The monomer–dimer gas on a three-dimensional net with coordination 5 and 8

The infinite net has sites A, B and C in each cell (r₁,r₂,r₃). The bonds are A–B(−1,0,0), A–C, A–C(0,−1,0), A–C(0,0,−1), A–C(0,−1,−1), B–B(0,1,0), B–C, B–C(0,0,−1), C–C(0,0,1) and their translates, where a bare letter means cell 0. Dimers cover bonds, no two sharing a site, with activity z = 1. Bound the pressure p = lim (ln Z)/N per site.

Bounds are rounded outwards (lower ones down, upper ones up), and the gaps between them come from the printed numbers.

By Heilmann–Lieb the matching polynomial's roots are real, with squares x ≤ 4(8 − 1) = 28. So p is the mean of g(x) = ½ ln(1 + x), whose derivatives alternate in sign. By Godsil, ⟨xᵏ⟩ counts closed walks of length 2k on the tree of self-avoiding paths.

From A, the paths of 1, 2, … steps number 5, 32, 154, 742, 3674, and the closed walks of 2, 4, … steps 5, 5² + 4 + 4×7 = 57, 5³ + 2×5×32 + 4² + 4×7² + 154 = 811, then 12701 and 209733.
From B, the paths of 1, 2, … steps number 5, 26, 138, 694, 3378, and the closed walks of 2, 4, … steps 5, 5² + 3×4 + 2×7 = 51, 5³ + 2×5×26 + 3×4² + 2×7² + 138 = 669, then 9949 and 158953.
From C, the paths of 1, 2, … steps number 8, 38, 188, 926, 4526, and the closed walks of 2, 4, … steps 8, 8² + 6×4 + 2×7 = 102, 8³ + 2×8×38 + 6×4² + 2×7² + 188 = 1502, then 23800 and 394542.
With three rings of 3 bonds per cell, the mean first departs from that on the tree of all non-reversing paths at k = 3: 1000 − 6×3/3 = 994.

For k = 0, 1, …, the moments mₖ = ⟨xᵏ⟩ begin 1, 6, 70, 994, 46450/3, 763228/3, 4328246, 226398694/3. The means of (28 − x)xᵏ begin 22, 98, 966, 37046/3, 179124, 8385646/3.

A Gauss, Radau or Lobatto rule replaces the spectrum by a few weighted nodes with the same moments up to order K, fixing none, one or both ends of x's range as nodes. The others are the roots of a polynomial that is orthogonal under the weight which vanishes at those ends. The rule integrates a Hermite interpolant of g, whose remainder has one sign, so rules with a node at 0 give lower bounds and the others upper bounds.
K = 1: Lobatto gives (11/14) g(0) + (3/14) g(28), so p ≥ 0.360.
   Gauss gives g(6), so p ≤ 0.973.
K = 2: Radau gives (17/35) g(0) + (18/35) g(35/3), so p ≥ 0.652.
   Radau gives (242/259) g(49/11) + (17/259) g(28) ≈ 0.793 + 0.111, so p ≤ 0.904.
K = 3: Lobatto gives (208/483) g(0) + 0.5480 g(69/7) + (19/889) g(28) ≈ 0 + 0.653 + 0.036, so p ≥ 0.689.
   Gauss, from the roots of 17x² − 287x + 532, gives 0.6931 g(2.120) + 0.30691 g(14.763) ≈ 0.3943 + 0.4232, so p ≤ 0.818.
K = 4: Radau, from the roots of 399x² − 8745x + 35924, gives 0.3169 g(0) + 0.4771 g(5.476) + 0.2060 g(16.44) ≈ 0 + 0.4456 + 0.2945, so p ≥ 0.740.
   Radau, from the roots of 546x² − 8297x + 12985, gives 0.64566 g(1.7716) + 0.347523 g(13.4244) + 0.006817 g(28) ≈ 0.3291 + 0.4638 + 0.0115, so p ≤ 0.805.
K = 5: Lobatto, from the roots of 124656x² − 2531403x + 9244897, gives 0.2925 g(0) + 0.4662 g(4.775) + 0.2391 g(15.53) + 0.002156 g(28) ≈ 0 + 0.4087 + 0.3354 + 0.0036, so p ≥ 0.747.
   Gauss, from the roots of 68304x³ − 1845225x² + 12027959x − 10896180, gives 0.5151 g(1.077) + 0.3366 g(8.494) + 0.1483 g(17.44) ≈ 0.1882 + 0.3788 + 0.2161, so p ≤ 0.784.

Gaps are relative to the last row's midpoint, p ≈ 0.769, and K = 9 is skipped.
K | p ≥ | p ≤ | gap/p
6 | 0.760 | 0.780 | 2.6%
7 | 0.762 | 0.774 | 1.6%
8 | 0.7657 | 0.7721 | 0.83%
10 | 0.7675 | 0.7697 | 0.29%
These rules and 10 exact moments took 2 s. The Mayer series begins 3 − 35/2 + 497/3 − 23225/12 ≈ −1784, with growing terms. At K = 8, knowing only x ≤ 56 gives p ≤ 0.7727, and having no ceiling p ≤ 0.7732, which multiply the gap by 1.1 and 1.2.

The covered share of the sites is ρ = ⟨zx/(1 + zx)⟩. Its derivatives in x alternate too, and the rules without the top node are Padé approximants. These are the first few.
ρ ≤ 6z/(1 + 6z) ≤ 0.8572
ρ ≥ 18z/(3 + 35z) ≥ 0.4736
ρ ≤ (102z + 532z²)/(17 + 287z + 532z²) ≤ 0.7584
ρ ≥ (2394z + 24540z²)/(399 + 8745z + 35924z²) ≥ 0.5976
ρ ≤ (409824z + 6290070z² + 10896180z³)/(68304 + 1845225z + 12027959z² + 10896180z³) ≤ 0.7085
K = 10 gives 0.663 ≤ ρ ≤ 0.675. The Bethe approximation, which ignores rings, gives p ≈ 0.7692, and that is not excluded by the bounds.